Glauber dynamics of the hard-core gas on the two-leg ladder

Every site of the two-leg ladder (each site has 2 leg bonds and 1 rung bond) has a particle (●) or none (○). A configuration's weight has a factor 0 per bond with both ends occupied and 1/3 per particle. At rate 1 each site is redrawn given the rest. Bound the generator's least nonzero decay rate Δ, for all large periodic systems whose length is a multiple of 6 cells.

All bounds and ranges are rounded outwards (lower limits down, upper ones up). The percentage width comes from the printed bounds.

Dobrushin's bound. A one-site difference between two coupled copies heals at rate 1. It spreads to a neighbour no faster than its influence, the total variation by which it changes that neighbour's law. So Δ ≥ 1 − Σ influence. Throughout, outside neighbours are treated as independent, even if shared or adjacent, which only adds cases. A site's law, as one neighbour (the partner) changes, with one row for each value of its odds:
other neighbours | odds ●:○ without the partner | P(●) if the partner is ●, ○ | influence
leg bond:
leg ●, rung ● | 0:1 | 0, 0 | 0
leg ○, rung ○ | 1:3 | 0, 1/4 | 1/4
rung bond:
leg ●● | 0:1 | 0, 0 | 0
leg ○○ | 1:3 | 0, 1/4 | 1/4
Here 1 − (2·1/4 + 1·1/4) gives Δ ≥ 1/4.

Pairs. Minus the generator is a sum H of projectors hₓ = 1 − (conditional average over site x), which commute unless adjacent, so H² ≥ H + Σ{h,h′} over bonds. Also {h,h′} ≥ −c(h + h′), with c the two sites' maximal correlation given the rest. The largest distinct values:
bond | their odds without each other | joint weights | c²
leg | 1:3, 1:3 | [[0,1], [1,3]] | 1²/(1·4·1·4) = 1/16
rung | 1:3, 1:3 | [[0,1], [1,3]] | 1²/(1·4·1·4) = 1/16
So the largest c on each bond equals the largest influence, and this gains nothing on Dobrushin.

Clusters. A semidefinite program shares the products in H² among the bonds and the connected sets of k sites, so that each set's Σb{h,h′} + Σah is ≥ 0 for every boundary. Then Δ ≥ 1 − Σa, summed over the sets that contain a site.
k | shapes | boundary cases | Δ ≥ (each a constant) | Δ ≥ (each a depends on the neighbours) | unknowns in the latter | seconds
2 | 2 | 4 | 0.249 | 0.249 | 2 | 0.01
3 | 2 | 16 | 0.342 | 0.342 | 12 | 0.03
4 | 5 | 49 | 0.410 | 0.410 | 35 | 0.08
5 | 6 | 136 | 0.440 | 0.440 | 80 | 0.3
Without the positive products of non-neighbours, k = 5 gives 0.300.

Upper bound. Δ ≤ ⟨H²⟩/⟨H⟩ for any test function. Take Σεₓuₓ, with u = 1, 0 on ●, ○ and ε alternating in sign. With dₓ = hₓuₓ, the ratio is 1 + 2Σ_bonds Re(ε*ε′)⟨dd′⟩/Σ_sites |ε|²⟨d²⟩. Each average lies between its extremes over all boundary conditions of a surrounding patch:
patch | ⟨d²⟩ | ⟨dd′⟩ leg | ⟨dd′⟩ rung | Δ ≤
6 sites (0.01 s) | 0.092 to 0.165 | 0.015 to 0.0376 | 0.0157 to 0.0376 | 0.724
10 sites (0.02 s) | 0.107 to 0.123 | 0.015 to 0.0199 | 0.0157 to 0.0183 | 0.629
14 sites (0.04 s) | 0.115 to 0.119 | 0.0186 to 0.0199 | 0.0179 to 0.0183 | 0.537
20 sites (0.6 s) | 0.1165 to 0.117 | 0.0187 to 0.0189 | 0.01793 to 0.01797 | 0.528
Per cell, the last is 1 + (−4·0.0187 − 2·0.01793)/(2·0.117). So 0.440 ≤ Δ ≤ 0.528, a width of 17% of the upper bound.